A four-state model of the dipole moment μ_z of cyanoacetylene, bounded by hand

Cyanoacetylene, HCCCN, is linear, in the order H–C–C′–C″–N along z. It has C–H = 1.08 Å, C–C′ = 1.21 Å, C′–C″ = 1.38 Å and C″–N = 1.16 Å. Take the Coulomb Hamiltonian Ĥ of 18 electrons (8 more are frozen) in 11 orbitals: 5σ² 6σ² 7σ² 8σ² 9σ² 1π⁴ 2π⁴ of Hartree–Fock (RHF) in cc-pVDZ, and the lowest 2 of the 8 virtual combinations closest to the STO-3G space. A is the dipole moment μ_z, Σqz over all charges q, about the centre of nuclear charge (in D).

Keep only the RHF determinant Φ and the normalized parts 2π² → 3π² of ĤΦ, 2π → 3π of AΦ and 1π² → 3π² of ĤΦ. In that order, rounding defines a finite model. With rows separated by semicolons, the energy above Φ's, in 0.01 Eh, is
H = [0, 19, 0, 18; 19, 98, −2, 12; 0, −2, 56, 5; 18, 12, 5, 121],
and A = −4.056 + 0.1B, with
B = [0, 0, 88, 0; 0, −25, 107, 0; 88, 107, −12, 0; 0, 0, 0, 54].
Enclose ⟨B⟩ in the lowest eigenvector ψ of H, whose eigenvalue is E₀. Bounds are rounded outwards.

The bounds on s² and 2sΔ, and the second proof's energy U, are rounded up before they are used. Widths and the percentage come from the printed numbers.

Without its first row and column, H has Gershgorin discs that start at 98 − 2 − 12 = 84, 56 − 2 − 5 = 49 and 121 − 12 − 5 = 104. By interlacing, its second eigenvalue is at least β = 49. The discs of B give −207 ≤ B ≤ 183. A trial vector with mean energy U and variance σ² is within an angle of ψ whose sine s obeys s² ≤ σ²/(σ² + (β − U)²). If B has mean b and variance Δ² in it, splitting ψ along and across it gives b − 2sΔ − s²(b + 207) ≤ ⟨B⟩ ≤ b + 2sΔ + s²(183 − b).

Φ itself has U = b = 0, σ² = 19² + 18² = 685 and Δ² = 88² = 7744. So s² ≤ 685/(685 + 49²) ≈ 0.222, 2sΔ ≤ 83.0, and ⟨B⟩ lies in [−129, 124].

First-order perturbation theory gives (1, −19/98, 0/56, −18/121), and 20 times that rounds to v = (20, −4, 0, −3). Then v·v = 425, Hv = (−130, −48, −7, −51) and Bv = (0, 100, 1332, −162), so U = −2255/425 ≈ −5.3059, σ² = 21854/425 − U² ≈ 23.269, b = 86/425 ≈ 0.202 and Δ² = 1810468/425 − b² ≈ 4260. So s² ≤ 23.269/(23.269 + 54.306²) ≈ 0.00783, 2sΔ ≤ 11.6, and ⟨B⟩ lies in [−14, 14].

Correcting each entry but the first by its residual over H_ii − U gives (20, −4 + 69.2/103.3, 7/61.3, −3 + 66.9/126.3), and 5 times that rounds to v = (100, −17, 1, −12). Then v·v = 10434, Hv = (−539, 88, 30, 149) and Bv = (88, 532, 6969, −648), so U = −57154/10434 ≈ −5.477669, σ² = 321366/10434 − U² ≈ 0.79503, b = 14501/10434 ≈ 1.390 and Δ² = 49277633/10434 − b² ≈ 4721. So s² ≤ 0.79503/(0.79503 + 54.478²) ≈ 0.000268, 2sΔ ≤ 2.25, and ⟨B⟩ lies in [−1.0, 3.7].

A second proof needs no gap. If H + λB − L is positive, its mean in ψ gives λ⟨B⟩ ≥ L − E₀ ≥ L − U, with U = −5.4776 from the last v. Each L is just under the lowest eigenvalue of H + λB, found numerically, at the best of 12 round λ of each sign. For λ = 0.01 and L = −5.4847 that matrix is [5.4847, 19, 0.88, 18; 19, 103.2347, −0.93, 12; 0.88, −0.93, 61.3647, 5; 18, 12, 5, 127.0247]. Eliminating from the last row up, exactly but shown rounded, leaves [2.93401, 17.29954, 0.17148; 17.29954, 102.10106, −1.40235; 0.17148, −1.40235, 61.16789], then [2.93353, 17.30347; 17.30347, 102.06891], and finally 2.93353 − 17.30347²/102.06891 ≈ 0.0001. All pivots are positive, so ⟨B⟩ ≥ (−5.4847 + 5.4776)/0.01 = −0.71.

For λ = −0.01 and L = −5.5004 that matrix is [5.5004, 19, −0.88, 18; 19, 103.7504, −3.07, 12; −0.88, −3.07, 61.6204, 5; 18, 12, 5, 125.9604]. Eliminating from the last row up, exactly but shown rounded, leaves [2.92816, 17.28518, −1.59451; 17.28518, 102.60718, −3.54634; −1.59451, −3.54634, 61.42192], then [2.88677, 17.19311; 17.19311, 102.40243], and finally 2.88677 − 17.19311²/102.40243 ≈ 9×10⁻⁵. All pivots are positive, so ⟨B⟩ ≤ (−5.5004 + 5.4776)/(−0.01) = 2.28.

The second proof's interval is 1.6 times narrower than the first proof's best. Together they put ⟨B⟩ in [−0.71, 2.28], and this model's ⟨A⟩ in [−4.127, −3.828] D. Diagonalization (uncertified) gives E₀ = −5.4847, a second eigenvalue of 55.4 against β = 49, and ⟨B⟩ = 0.786, of whose size the width is 380%. With all ¹A₁ states of these orbitals, ⟨A⟩ would be −3.90; the bounds cover neither the truncation nor the rounding.